The ground-state spin of Cu₅Fe₄ as a sawtooth chain of 4 triangles

Sites 1, 2, 5, 8, 9 are Cu²⁺ (s = 1/2); sites 3, 4, 6, 7 are Fe³⁺ (s = 5/2). H = Σ J Sᵢ·Sⱼ over 12 bonds (model values, cm⁻¹):
J = 60 on 1–3, 2–3, 3–4, 3–5, 5–7, 6–7, 7–8, 7–9
J = 40 on 1–2, 4–5, 5–6, 8–9
Without diagonalizing, which total spin from 1/2 to 25/2 has the least energy E(S)? M is the total Sᶻ.

Bounds are rounded outwards (lower ones down, upper ones up). Differences and the percentage come from the printed bounds.

Lieb–Mattis fails on the loop 1–2–3–1, with its 3 antiferromagnetic bonds. A best collinear state turns 3, 7 down and frustrates 1–2, 4–5, 5–6, 8–9, for an energy −1320 + 2×120 = −1080 and |M| = 5/2.

S(A) sums the spins on the sites A, and a ⊗ b → c gives the sizes of two spins and of their sum. In a coupled state Sᵢ acts as gᵢS(A) (projection theorem), with g = 1 at first. Joining A to B adds the energy K times the product S(A)·S(B), where K = Σ J gᵢgⱼ over the bonds between them:
  Align S(1,2,4,5) to 4: g = 1/8 for s = 1/2 and 5/8 for s = 5/2, inner bonds 40×0.25 + 40×1.25 = 60.
  Align S(6,8,9) to 7/2: g = 1/7 for s = 1/2 and 5/7 for s = 5/2, inner bonds 40×0.25 = 10.
  S(6,8,9) with S₇, 7/2 ⊗ 5/2 → 1: product (2 − 15.75 − 8.75)/2 = −11.25, K = 60×(5/7) + 2×60×(1/7) = 60, energy −675; g scales by (15.75 − 11.25)/2 = 9/4 and −5/4.
  S(1,2,4,5) with S₃, 4 ⊗ 5/2 → 3/2: product (3.75 − 20 − 8.75)/2 = −12.5, K = 3×60×(1/8) + 60×(5/8) = 60, energy −750; g scales by (20 − 12.5)/3.75 = 2 and −1.
  S(1…5) with S(6,7,8,9), 3/2 ⊗ 1 → 5/2: product (8.75 − 3.75 − 2)/2 = 1.5, K = 40×(1/4)×(45/28) + 60×(−5/4)×(1/4) = −75/28, energy −225/56.
So min E ≤ 60 + 10 − 675 − 750 − 225/56 = −76105/56, with S = 5/2. A matrix-product state certifies E(5/2) ≤ −1373.9. Any sector with a lower bound above that is out.

Split H − 120M into solvable pieces, whose minima add up to a lower bound. M′ is a piece's own M:
  20 S₃·S(1,2,4) − 60M′ is least at 5/2 ⊗ 7/2 → 2: 20×(−9.25) − 60×2 = −305; likewise S₇·S(6,8,9)
  20 S₅·S(3,7) is least at 1/2 ⊗ 5 → 9/2: 20×(−3) = −60
  20 S(1,2,3)² is least at spin 3/2: 20×3.75 = 75; likewise S(7,8,9)²
  20 S(3,4,5)² − 60M′ is least at spin 1/2: 20×0.75 − 60×(1/2) = −15; likewise S(5,6,7)²
Bonds in several pieces get their full J: 40 + 20 = 60 on 1–3, 3–4, 3–5 (and bonds equivalent by symmetry). The pieces' fields total 60 on 1, 2, 8, 9; 2×60 = 120 on 3…7. The field missing on single spins costs at most 4×60×(1/2) = 120. Subtract the squares' s(s+1) terms, 1140. The sum is −2×305 − 60 + 2×75 − 2×15 − 120 − 1140 = −1810, so at M = S, E(S) ≥ −1810 + 120S. That reaches −1373.9 at S ≈ 3.63, and excludes S ≥ 9/2.

A moment bound minimizes ⟨H⟩ requiring only ⟨O†O⟩ ≥ 0 for spin polynomials O of a given degree (at degree 3, scalars and vectors on connected sites), and that S² acts as S(S+1) in the moments used. Optimality adds two facts about a sector's lowest state: ⟨[H, Sᵢ·Sⱼ×Sₖ]⟩ = 0, and ⟨[O, [H, O]]⟩ ≥ 0 for O = Σ c Sᵢ·Sⱼ. Certified bounds on E(S) (costs are for S = 5/2), with a dash where one wasn't run:
S | multiplets | degree 1 (13 moments, <0.1 s) ≥ | degree 2 (140, <0.1 s) ≥ | + optimality (140, 0.2 s) ≥ | + degree 3 (333, 0.3 s) ≥ | trial ≤
1/2 | 294 | −1667.1 | −1366.0 | – | – | –
3/2 | 528 | −1683.3 | −1372.4 | −1370.6 | −1368.0 | −1367.6
5/2 | 672 | −1695.3 | −1375.5 | −1375.0 | −1374.1 | −1373.9
7/2 | 720 | −1704.6 | −1260.5 | −1259.0 | −1250.4 | −1246.1
The spins not listed are already excluded.

Degree 1 removes none; degree 2 removes S = 1/2, 3/2 and 7/2. E(5/2) is enclosed to 0.2 cm⁻¹ (0.015% of 1373.9). So the ground state has S = 5/2, as the collinear state suggests. The lowest level of another spin lies between −1368 + 1373.9 = 5.9 and −1367.6 + 1374.1 = 6.5 cm⁻¹ higher.

Uncertified mean ⟨Sᶻᵢ⟩ at M = S = 5/2 in the last relaxation (trial state in brackets): 0.37 (0.37) on {1,2,8,9}, −1.49 (−1.49) on {3,7}, 1.84 (1.84) on {4,6}, 0.34 (0.34) on {5}. Over all sites they add up to M, apart from rounding.